Intermediate Hamiltonians for a well behind a barrier

In the continuum in three dimensions, H = −∇² + V(r) (ħ = 1, mass ½), with V(r) = 10(r − 3)e^(−r). Bound the lowest level E with ℓ = 0 and with ℓ = 1, by splitting off a solvable Coulomb Hamiltonian H₀ and projecting the rest on N functions. Errors, in brackets, are relative to the binding energy.

Bounds are rounded outwards (lower ones down, upper ones up), and the Sturmians' κ and Z in the safe direction. Errors come from the printed numbers.

Write H = H₀ + W with W > 0. By Cauchy–Schwarz, W ≥ Σ|i⟩(B⁻¹)ᵢⱼ⟨j| for any N functions, where Bᵢⱼ = ⟨i|1/W|j⟩. Bazley takes H₀'s lowest eigenstates, so the levels are bounded below by those of an N×N matrix, but capped at the first level of H₀ that is left out. Ritz's upper bound uses ⟨i|W|j⟩ in place of B⁻¹. Integrals and eigenvalues are enclosed in interval arithmetic, and errors are measured from the middle of a validated node count's interval. The tables give that matrix's lowest eigenvalue, the cap, and the resulting bounds.

For ℓ = 0, −8.80059759 < E < −8.80059758, and the next level is between −0.9049 and −0.9048. The base potential −8.4/r leaves W = 8.4/r + 10(r − 3)e^(−r). H₀'s levels begin −17.64, −4.41 and −1.96, and its first two reduced radial functions are r e^(−21r/5) and (1 − 21r/10)r e^(−21r/10). In the first, ⟨1/W⟩ ≈ 0.372128, whose inverse 2.68725 replaces ⟨W⟩ ≈ 16.1495. For N = 2, with normalized functions, B ≈ [[0.372128, −0.197293], [−0.197293, 0.603431]] and B⁻¹ ≈ [[3.25074, 1.06283], [1.06283, 2.00469]].
N | matrix's lowest | cap | lower | Ritz | lower, next level
1 | −14.953 | −4.41 | −14.96 (70%) | −1.49 (83%) | −4.41 (387%)
2 | −14.483 | −1.96 | −14.49 (65%) | −6.04 (31%) | −2.32 (156%)
3 | −14.368 | −1.1025 | −14.37 (63%) | −6.41 (27%) | −2.31 (155%)
4 | −14.321 | −0.7056 | −14.33 (63%) | −6.53 (26%) | −2.31 (155%)
6 | −14.283 | −0.36 | −14.29 (62%) | −6.63 (25%) | −2.31 (155%)

The deeper base −41/r, tuned for N = 6, has the levels −420.25, −1681/16 and −1681/36. In its lowest state, ⟨1/W⟩ ≈ 0.00190157, whose inverse 525.881 replaces ⟨W⟩ = 421767943/518616 ≈ 813.257. For N = 2, with normalized functions, B ≈ [[0.001901572, −0.0007691968], [−0.0007691968, 0.008413258]] and B⁻¹ ≈ [[546.0760, 49.92595], [49.92595, 123.4246]].
N | matrix's lowest | cap | lower | Ritz | lower, next level
1 | 105.6 | −1681/16 | −105.1 (1090%) | 394 (4580%) | −106 (11600%)
2 | −1.253 | −1681/36 | −46.7 (431%) | 5.5 (162%) | −46.7 (5060%)
3 | −8.7730 | −1681/64 | −26.3 (199%) | −8.23 (6.5%) | −26.3 (2810%)
4 | −8.979 | −16.81 | −16.81 (91%) | −8.69 (1.3%) | −16.9 (1770%)
6 | −8.979 | −1681/196 | −8.98 (2.0%) | −8.69 (1.3%) | −8.58 (848%)
The cap sets the lower bound on E at N = 1, 2, 3 and 4.

Bound Coulomb states are not complete, but the Sturmians Sₙ, which are r e^(−κr) times Laguerre polynomials orthonormal in the weight 1/r, are. With a base −Z/r, they make H₀ + κ² diagonal, with entries 2κ(n + 1) − Z for n = 0, 1, …. Projecting W on Sₙ/r then proves E ≥ −κ² if that diagonal plus B⁻¹ is positive, and no omitted entry is negative. Any Z ≥ 8 keeps W positive, and Z is taken about as large as the omitted entries allow. The Ritz column uses its own κ, at which −κ² is its result. For N = 1, κ = 2.997 and Z = 11.9 give the entries −5.906 and 0.088, and B⁻¹ ≈ 5.90834 lifts the first to 0.0023. For N = 2, κ = 2.96734 and Z = 17.8 give the entries −11.86532, −5.93064 and 0.00404. Then B ≈ [[0.0829010023, −0.0106869140], [−0.0106869140, 0.0857477317]], and the sum [[0.39422880, 1.5279325], [1.5279325, 5.9219054]] has determinant 7.9×10⁻⁶.
N | κ | Z | lower | Sturmian Ritz | time
1 | 2.997 | 11.9 | −8.99 (2.2%) | −7.72 (12%) | 0.1 s
2 | 2.96734 | 17.8 | −8.8052 (0.052%) | −8.62 (2.1%) | 0.3 s
3 | 2.96691 | 23 | −8.8026 (0.023%) | −8.7961 (0.051%) | 0.4 s
4 | 2.966658 | 29 | −8.80106 (0.0053%) | −8.7965 (0.047%) | 0.6 s
6 | 2.96658086 | 41 | −8.8006020 (0.000050%) | −8.80043 (0.0019%) | 1.0 s
From below, two Sturmians beat the best result with six bound states.

For ℓ = 1, −2.712492 < E < −2.712491. With the base −8.4/r, H₀'s levels begin −4.41, −1.96 and −1.1025, and its first two reduced radial functions are r²e^(−21r/10) and (1 − 7r/10)r²e^(−7r/5). In the first, ⟨1/W⟩ ≈ 0.805193, whose inverse 1.24194 replaces ⟨W⟩ ≈ 1.81300. For N = 2, with normalized functions, B ≈ [[0.805193, 0.181445], [0.181445, 0.470600]] and B⁻¹ ≈ [[1.36011, −0.524405], [−0.524405, 2.32714]].
N | matrix's lowest | cap | lower | Ritz
1 | −3.168 | −1.96 | −3.17 (17%) | −2.59 (4.5%)
2 | −3.129 | −1.1025 | −3.13 (15%) | −2.629 (3.1%)
3 | −3.112 | −0.7056 | −3.12 (15%) | −2.636 (2.8%)
4 | −3.104 | −0.49 | −3.11 (15%) | −2.638 (2.7%)
6 | −3.097 | −0.275625 | −3.10 (14%) | −2.640 (2.7%)

The deeper base −26/r, tuned for N = 6, has the levels −42.25, −169/9 and −169/16. In its lowest state, ⟨1/W⟩ ≈ 0.02016742, whose inverse 49.5849 replaces ⟨W⟩ = 249433691/3764768 ≈ 66.2547. For N = 2, with normalized functions, B ≈ [[0.0201674, −0.00773101], [−0.00773101, 0.0497727]] and B⁻¹ ≈ [[52.7243, 8.18948], [8.18948, 21.3634]].
N | matrix's lowest | cap | lower | Ritz
1 | 7.33 | −169/9 | −18.8 (593%) | 24.1 (988%)
2 | −2.560 | −169/16 | −10.57 (290%) | −2.40 (12%)
3 | −2.72119 | −6.76 | −6.76 (149%) | −2.701 (0.42%)
4 | −2.72140 | −169/36 | −4.70 (73%) | −2.701 (0.42%)
6 | −2.72154 | −169/64 | −2.7216 (0.34%) | −2.7026 (0.36%)
The cap sets the lower bound on E at N = 1, 2, 3 and 4.

With Sturmians, the entries are 2κ(n + 2) − Z. For N = 1, κ = 1.697 and Z = 10.1 give the entries −3.312 and 0.082, and B⁻¹ ≈ 3.31439 lifts the first to 0.0024. For N = 2, κ = 1.665 and Z = 13.3 give the entries −6.64, −3.31 and 0.02. Then B ≈ [[0.1458286, 0.02963607], [0.02963607, 0.1160238]], and the sum [[0.592822, −1.84749], [−1.84749, 5.78083]] has determinant 0.014.
N | κ | Z | lower | Sturmian Ritz | time
1 | 1.697 | 10.1 | −2.88 (6.2%) | none found | 0.1 s
2 | 1.665 | 13.3 | −2.773 (2.2%) | −2.624 (3.3%) | 0.3 s
3 | 1.6531 | 16.5 | −2.733 (0.76%) | −2.643 (2.6%) | 0.4 s
4 | 1.6495 | 19 | −2.7209 (0.31%) | −2.663 (1.8%) | 0.6 s
6 | 1.647046 | 26 | −2.71277 (0.010%) | −2.7076 (0.18%) | 1.0 s
From below, four Sturmians beat the best result with six bound states.